Ground-state conditions on ⟨Z⟩ for the spin-1/2 XY model in a field on the pendant-spin Cairo pentagonal lattice, J = (1, 1, 1, 1), h = 1

Spins 1/2 with Pauli matrices X, Y, Z sit on the infinite Cairo pentagonal lattice with one extra site hanging from every site. Its 2D cell has twelve sites (A1, A2, B1 to B4, C1, C2, D1 to D4), and B3(1,0) is B3 shifted by (1,0) cells. Each cell's 16 bonds form four symmetry classes:
class 1, J₁ = 1: A1–B1, A1–B2, A1–B3(1,0), A1–B4, A2–B1(0,1), A2–B2(−1,1), A2–B3, A2–B4 (making a connected net)
class 2, J₂ = 1: B1–B3, B2–B4(0,−1) (making dimers)
class 3, J₃ = 1: A1–C1, A2–C2 (to the pendant sites, making dimers)
class 4, J₄ = 1: B1–D3, B2–D4, B3–D1, B4–D2 (to the pendant sites, making dimers)
H = Σ J (XᵢXⱼ + YᵢYⱼ) − h Σ Zᵢ counts each bond once, with h = 1. Bound m(D), the mean of ⟨Z⟩ over the D sites, from both sides, for every periodic state that has the least energy per site, e.

Bounds and ranges are rounded outwards (lower ends down, upper ends up), and a tiny safety margin can shift even round values. Widths and percentages come from the printed numbers.

Let t₁, t₂, t₃, t₄ be the means of ⟨XX + YY⟩ over each class and m(A), m(B), m(C), m(D) those of ⟨Z⟩ over each letter's sites. Then e = (2/3)t₁ + (1/6)t₂ + (1/6)t₃ + (1/3)t₄ − (1/6)m(A) − (1/3)m(B) − (1/6)m(C) − (1/3)m(D). Averaged over spin rotations about z, a bond has ⟨XX⟩ = ⟨YY⟩ = t/2. A ground state is stationary, ⟨[H, O]⟩ = 0 for any local O. It is also stable, ⟨P†[H, P]⟩ ≥ 0, as no local operator P can lower its energy (Bratteli–Kishimoto–Robinson). Both conditions are linear in the state, so they survive averaging over symmetries.

Call D1 site 0 and its neighbour B3 site 1. Then
  [H, X₀]/2i = −Y₀ − Z₀Y₁
  [H, Y₀]/2i = X₀ + Z₀X₁
For P = aX₀ + ibY₀, stability reads a²(m(D) − 0.5 t₄) + 2ab(−1) + b²(m(D) − 0.5 t₄) ≥ 0 for all real a and b. In particular a = ±b gives 2m(D) − t₄ − 2 ≥ 0 and 2m(D) − t₄ + 2 ≥ 0.
Stationarity of Y₀X₁, with equivalent strings merged and A1(−1,0) as site 2 and B1 as site 4, is
  m(D) − m(B) − 2⟨Y₀Z₁Y₂⟩ − ⟨Y₀Z₁Y₄⟩ = 0.

Any state bounds e from above. These repeat a unit along the given cell vectors, perhaps with commuting or disjoint gates on top, so that interval arithmetic can evaluate them on the infinite lattice.
optimized unit | repeated by | e ≤
24 unentangled spins | (1,1) (1,−1) | −1.4219
24 spins with 32 commuting gates exp(−iθSᶻSᶻ), one a bond, in local axes | (1,1) (1,−1) | −1.5092
two 12-site clusters | (1,1) (1,−1) | −1.5070
two 12-site clusters joined by four 4-site gates | (1,1) (1,−1) | −1.5287

The matrix ⟨P†Q⟩ over any list of operators is positive semidefinite in every state. A ground state averaged over symmetries keeps its energy, so entries can be equated under translations and 8 point operations, and many vanish or coincide by spin symmetries and time reversal. Optimizing over the remaining entries, or moments, is a semidefinite program, whose dual certificate is verified in interval arithmetic. Lists are centred on A1, B1, C1 and D1, with 1 included, and reach is the sum of an operator's sites' distances from the centre, in bonds. This positivity uses X, Y, Z to reach 2 (54+48+18+15); H's own bond strings to reach 3 (34+30+10+8); other Pauli strings on bonds to reach 1 (35+28+7+7); products of spins two steps apart to reach 2 (198+153+36+27). Stability uses X, Y, Z to reach 1 (18+15+6+6); bond strings to reach 1 (45+36+9+9). The equations come from those short products O of two listed operators whose commutator needs no new moment. Each row minimizes and maximizes m(D), and also e where no trial energy is assumed.
row | constraints | moments | equations | m(D) | width, of the possible 2 | e | seconds for m(D)
1 | positivity, and e at most the unentangled state's | 1461 | 0 | −0.336 to 1.000 | 67% | ≥ −1.6531 | 4
2 | positivity, and e at most the best trial state's | 1461 | 0 | −0.035 to 0.995 | 52% | ≥ −1.6531 | 4
3 | positivity and stationarity, with no trial state | 1461 | 35 | −1.000 to 1.000 | 100% | −1.6509 to 1.7703 | 6
4 | row 3, and stability for P on one site | 1461 | 35 | 0.050 to 1.000 | 48% | −1.6509 to −0.9999 | 5
5 | row 3, and stability for sums of one-site operators | 1461 | 35 | 0.062 to 0.975 | 46% | −1.6509 to −0.9999 | 5
6 | row 5, with bond strings in those sums | 1461 | 35 | 0.115 to 0.957 | 42% | −1.6509 to −1.0923 | 8
7 | row 6 without stationarity | 1461 | 0 | 0.098 to 0.966 | 43% | −1.6525 to −1.0640 | 5
8 | row 6, and e at most the best trial state's | 1461 | 35 | 0.293 to 0.926 | 32% | ≥ −1.6509 | 7
9 | row 8 with longer lists | 2480 | 130 | 0.325 to 0.916 | 30% | ≥ −1.6307 | 31

Row 9 takes H's own bond strings to reach 4 (42+36+10+8); three-spin products to reach 2 (270+162+0+0) for positivity and X, Y, Z to reach 2 (54+48+18+15) for stability. The trial energy alone (row 2) leaves a window of 1.03, stability and stationarity alone (row 6) leave 0.842, and together (row 8) they leave 0.633. With no wavefunction at all, the conditions prove e ≤ −1.0923, which is weaker than even the unentangled state.

The rows' certificates aren't printed. Row 9 gives the best lower bound on e, and a trial state the best upper one. So −1.6307 ≤ e ≤ −1.5287, which is 0.1068 to 0.2088 below the unentangled state's −1.4219. Diagonalizing 12 sites with periods (1,0) (0,1) gives an uncertified −1.4739, which the upper bound rules out for the infinite lattice.
The result is 0.325 ≤ m(D) ≤ 0.916, from row 9. The unentangled state has 0.726, and the best trial state has 0.671. Row 8 also bounds other symmetry-averaged means:
mean | proved range
t₁ | −1.045 to −0.571
t₂ | −1.400 to 0.428
t₃ | −1.590 to −0.328
XX on A1–D2 (2 steps apart) | 0.099 to 0.421
XX on A1–B3 (2 steps apart) | −0.358 to 0.407
XX on A1–D1 (3 steps apart) | −0.391 to 0.369

At other fields, row 6 needs no trial state to give:
h | m(D) | e | width of e's range, relative to its lower end
0.25 | −0.394 to 0.751 | −1.4433 to −1.0119 | 30%
0.5 | −0.229 to 0.849 | −1.4837 to −1.0165 | 31%
0.75 | −0.083 to 0.915 | −1.5541 to −1.0301 | 34%
1.25 | 0.375 to 0.965 | −1.7674 to −1.2648 | 28%
1.5 | 0.594 to 0.972 | −1.8993 to −1.5068 | 21%
2 | 0.813 to 0.991 | −2.2047 to −2.0000 | 9.3%